A bulk donor with uniaxial chiral spin–orbit coupling

In effective atomic units, H = ½p² + 1.5(σ_xp_x + σ_yp_y) + ½σ_zp_z − 1/r, with Pauli matrices σ. Enclose E, the lowest level with J_z = L_z + σ_z/2 = 3/2, in the 3D continuum.

Bounds are rounded outwards (lower ones down, upper ones up). Gaps and percentages come from the printed numbers.

Without the attraction, H₀ has the lowest band ½p² − √((1.5p_x)² + (1.5p_y)² + (½p_z)²). Its minimum is at |p| = 1.5, where the energy is E₀ = −1.5²/2 = −1.125.

Absorbing the coupling into a matrix gauge field costs at most (0.25 + 2.25 + 2.25)/2, so the diamagnetic inequality gives E ≥ −0.5 − 2.375 = −2.875. Giving 0.125p² to the attraction puts its lowest level in this sector, n = 2, at −0.125/0.25. Then the band of H₀ − 0.125p² starts at −1.5²/1.5 = −1.5. Together, E ≥ −2.0000. From above, the trial function r e^(−λr) with nℓ, m, spin = 2p, 1, ↑ has ⟨H⟩ = 0.5λ² − 0.5λ, and λ = 0.5 gives E ≤ −0.125.

To prove E ≥ ε, show that H − ε has no negative eigenvalue. For a share t of the kinetic energy, write H − ε = [t(p² + λ²)/2 − 1/r] + W. The bracket is diagonal in the Sturmians, which are Coulomb functions with the common exponent λ and ⟨1/r⟩ = 1, here times i^ℓ. Its entries are tλn − 1, with n = radial nodes + ℓ + 1, so only the first few are negative. If W ≥ 0, then W ≥ WP(PWP)⁻¹PW for any projector P (Aronszajn), and with P on a few Sturmians that leaves a finite matrix. For one function φ, with w = ⟨s, Wφ⟩ on each Sturmian s, the determinant changes sign, so that one negative eigenvalue is lifted, if ⟨φ, Wφ⟩ + Σw²/(tλn − 1) < 0. Sturmians left out of a table have w = 0.

Take t = 0.202, λ = 2 and ε = −1.82. Then the band of H₀ − 0.101p² starts at −1.5²/1.596 = −375/266. That is at least ε + tλ²/2 = −1.416, so W ≥ 0. For the single Sturmian φ with nℓ, m, spin = 2p, 1, ↑,
  Wφ = [3.192/r − 0.18 + 1.5(σ_xp_x + σ_yp_y) + ½σ_zp_z]φ.
The table has each operator's element between s and φ at λ = 1. By scaling, w is their sum with the weights −0.18/2 = −0.09, 1.5 and 0.5, plus 3.192 for s = φ.
s (nℓ, m, spin) | overlap | σ_xp_x + σ_yp_y | σ_zp_z | w | tλn − 1 | w²/(tλn − 1)
2p, 1, ↑ | 2 | 0 | 0 | 3.012 | −0.192 | −47.25
3p, 1, ↑ | −1 | 0 | 0 | 0.09000 | 0.212 | 0.03821
3d, 2, ↓ | 0 | −2 | 0 | −3.000 | 0.212 | 42.45
3d, 1, ↑ | 0 | 0 | 1 | 0.5000 | 0.212 | 1.179
The last column and ⟨φ, Wφ⟩ = 3.012 add up to −0.57 < 0. That lifts the bracket's only negative entry, so E ≥ −1.82.

Now P takes all Sturmians with n ≤ N. The upper bound is Rayleigh–Ritz's in the same shells, with its own λ, and both are checked in interval arithmetic.
N | functions | λ | t | lower | upper | gap/binding | seconds, given λ
2 | 1 | 1.9 | 0.22 | −1.84 | −0.1 | 3.8 | 0.008
3 | 4 | 1.8 | 0.192 | −1.72 | −1.37 | 0.77 | 0.009
4 | 9 | 1.8 | 0.174 | −1.645 | −1.47 | 0.38 | 0.009
6 | 25 | 1.8 | 0.158 | −1.594 | −1.565 | 0.064 | 0.01
8 | 49 | 1.8 | 0.155 | −1.5828 | −1.5786 | 0.0092 | 0.02
11 | 100 | 1.8 | 0.154 | −1.581088 | −1.58090 | 4.1e-4 | 0.03
15 | 196 | 1.8 | 0.154 | −1.5810073 | −1.5810046 | 5.9e-6 | 0.07
21 | 400 | 1.8 | 0.15 | −1.5810061738 | −1.5810061700 | 8.3e-9 | 0.2
λ and t are only roughly tuned in each row, so a row can do worse than an earlier bound. The binding energy obeys 0.4560061700 ≤ E₀ − E ≤ 0.4560061738, and relative gaps use its lower end. The earlier lower bounds fall short of the best upper one by 284% (diamagnetic inequality), 92% (shared kinetic energy) and 52% (one-function projection).

Perturbation theory from −1/8 adds −4.625 (ℓ = 2) at second order. Its total, −4.75, is below the best lower bound by 695% of the binding energy.

Keeping only the lowest angular momenta, at N = 11 and the same λ, with t searched afresh:
max ℓ | its weight in ψ at N = 21 (uncertified) | lower | upper
1 | 0.4208 | −1.84 | −0.1
2 | 0.4240 | −1.70 | −1.46
3 | 0.0844 | −1.634 | −1.521
4 | 0.0494 | −1.602 | −1.565
5 | 0.0127 | −1.5889 | −1.5738

The best Ritz function's moments (uncertified), with the first trial's in brackets, are ⟨1/r⟩ ≈ 0.644 (0.250), ⟨r⟩ ≈ 1.88 (5.00), ⟨σ_xp_x + σ_yp_y⟩ ≈ −1.67 (0), ⟨σ_zp_z⟩ ≈ −0.0365 (0) and ⟨σ_z⟩ ≈ 0.0436 (1.00).

Other levels, bounded the same way:
sector | level | lower | upper | level − E ≥ | ≤
J_z = 1/2 | 1 | −1.98828 | −1.98826 | −0.40728 | −0.40725
J_z = 5/2 | 1 | −1.44613 | −1.44612 | 0.13487 | 0.13489

The sector's lowest level of H + g(σ_xp_x + σ_yp_y) is concave in g, and its slope is the mean ⟨σ_xp_x + σ_yp_y⟩. So the chords between lower bounds at ±g and E ≤ −1.5810061700 enclose that mean.
g | lower at g | lower at −g | mean ≥ | ≤
0.4 | −2.3241630500 | −0.9904937904 | −1.86 | −1.47
0.04 | −1.6484397410 | −1.5150983313 | −1.686 | −1.647
0.005 | −1.5893519135 | −1.5726842734 | −1.6692 | −1.6643